The magnetization curve of the spin-1 Heisenberg diamond chain

Each cell n ∈ ℤ has spins aₙ, bₙ and cₙ of length 1 (ħ = 1), and

H = H₀ − h Sᶻ_total, with H₀ = Σₙ [aₙ·bₙ + aₙ·cₙ + bₙ·aₙ₊₁ + cₙ·aₙ₊₁ + 2 bₙ·cₙ].

Bound M, the ground state's Sᶻ per cell, for h ≥ 0.

Bounds on energies, M and h are rounded outwards (lower ones down, upper ones up). Widths come from the printed bounds.

Let e(h) be the ground-state energy per cell. At h = 4, the translates of

K = a₁·b₁ + a₁·c₁ + b₁·a₂ + c₁·a₂ + 2 b₁·c₁ − 2 aᶻ₁ − 2 aᶻ₂ − 4 bᶻ₁ − 4 cᶻ₁

add up to H. The lowest sectors of K begin at −6.849 for total Sᶻ = 0 (19 states), −7.460 for 1 (16), −8 for 2 (10) and −8 for 3 (4). So e(4) ≥ −8.

Below, L ≤ e comes in the same way from clusters of up to six spins, with the best added operator that cancels between translates. A matrix-product state with ⟨H₀⟩ ≤ ε and magnetization m (both rounded safely) gives e ≤ U = ε − hm, rounded up. Reversing all spins shows that M ≥ 0 for h > 0. A ground state at h is a trial state at h′, so (h′ − h)M ≤ U(h) − L(h′), and the best h′ on each side gives the last column. A cluster certificate proves M = 3 for h > 6.001.

h | ε | m | U | L | proved M
0 | −4.8029 | 0 | −4.8029 | −5.00001 | within ±0.25
0.5 | −4.7661 | 0.0819 | −4.807 | −5.001 | 0 to 0.49
1 | −3.9999 | 1 | −4.9999 | −5.05 | 0 to 1.01
1.5 | −3.99999 | 1 | −5.49999 | −5.50001 | 0.89 to 1.01
2 | −3.99999 | 1 | −5.99999 | −6.00001 | 0.99996 to 1.00001
2.5 | −3.99999 | 1 | −6.49999 | −6.50001 | 0.99998 to 1.00001
3 | −3.99999 | 1 | −6.99999 | −7.00001 | 0.99998 to 1.00001
3.5 | −3.99999 | 1 | −7.49999 | −7.50001 | 0.99999 to 1.00002
4 | 0.00001 | 2 | −7.99999 | −8 | 0.99 to 2.01
4.5 | 0.00001 | 2 | −8.99999 | −9.00001 | 1.99998 to 2.00002
5 | 0.00001 | 2 | −9.99999 | −10.00001 | 1.99999 to 2.00002
5.5 | 0.00001 | 2 | −10.99999 | −11.00001 | 1.99999 to 2.00004
6 | 0.00001 | 2 | −11.99999 | −12.00001 | 1.99 to 3
6.5 | 6 | 3 | −13.5 | −13.5 | 3

The trial energy −3.99999 − h exceeds L(1.5) by at most 0.00002 and L(4) by at most 0.00001, so 1 − 0.00002/(h − 1.5) ≤ M ≤ 1 + 0.00001/(4 − h) in between. For 1.625 ≤ h ≤ 2.875, this keeps M within 0.99984 to 1.00001, where 1 is 1/3 of saturation. The trial state at h = 1.5 has, averaged over n, ⟨aᶻₙ⟩ = 1.000, ⟨bᶻₙ⟩ = 0.000, ⟨cᶻₙ⟩ = 0.000, ⟨aₙ·bₙ⟩ = 0.000, ⟨aₙ·cₙ⟩ = 0.000, ⟨bₙ·aₙ₊₁⟩ = 0.000, ⟨cₙ·aₙ₊₁⟩ = 0.000 and ⟨bₙ·cₙ⟩ = −2.000.

The trial energy 0.00001 − 2h exceeds L(4) by at most 0.00001 and L(6) by at most 0.00002, so 2 − 0.00001/(h − 4) ≤ M ≤ 2 + 0.00002/(6 − h) in between. For 4.5 ≤ h ≤ 5.5, this keeps M within 1.99998 to 2.00004, where 2 is 2/3 of saturation. The trial state at h = 4 has, averaged over n, ⟨aᶻₙ⟩ = 1.000, ⟨bᶻₙ⟩ = 0.500, ⟨cᶻₙ⟩ = 0.500, ⟨aₙ·bₙ⟩ = 0.500, ⟨aₙ·cₙ⟩ = 0.500, ⟨bₙ·aₙ₊₁⟩ = 0.500, ⟨cₙ·aₙ₊₁⟩ = 0.500 and ⟨bₙ·cₙ⟩ = −1.000.

At h = 2.5, the rows 1.5 and 4 give (−5.50001 + 6.49999)/1 ≤ M ≤ (−6.49999 + 8)/1.5. That interval depends on the cluster (a run of sites in the order a₁, b₁, c₁, a₂, …) as follows.

best of up to three clusters of each length, by the sum of both L | L(1.5) | L(4) | M(2.5) | width, as a part of saturation | time
a₁…a₂ | −5.532 | −8 | 0.967 to 1.001 | 1.1% | 0.1 s
a₁…b₂ | −5.50011 | −8.00001 | 0.99988 to 1.00002 | 0.0047% | 0.4 s
first table (up to 6 spins) | −5.50001 | −8 | 0.99998 to 1.00001 | 0.0010% | 2 s

The rounded table can't prove an exactly flat plateau, but it limits how wide one can be. A state of magnetization M has ⟨H₀⟩ ≥ L + hM for every row of the first table. To be a ground state it must lie at or below every trial energy, which is possible only between the fields listed here for chosen values of M.

M | ⟨H₀⟩ ≥ | lowest h | highest h
0 | −5.00001 | 0 | (−3.99999 + 5.00001)/1 ≤ 1.01
1 | −4 | (−4 + 4.7661)/(1 − 0.0819) ≥ 0.83 | (0.00001 + 4)/(2 − 1) ≤ 4.01
2 | 0 | (0 + 3.99999)/(2 − 1) ≥ 3.99 | (6 − 0)/(3 − 2) ≤ 6.00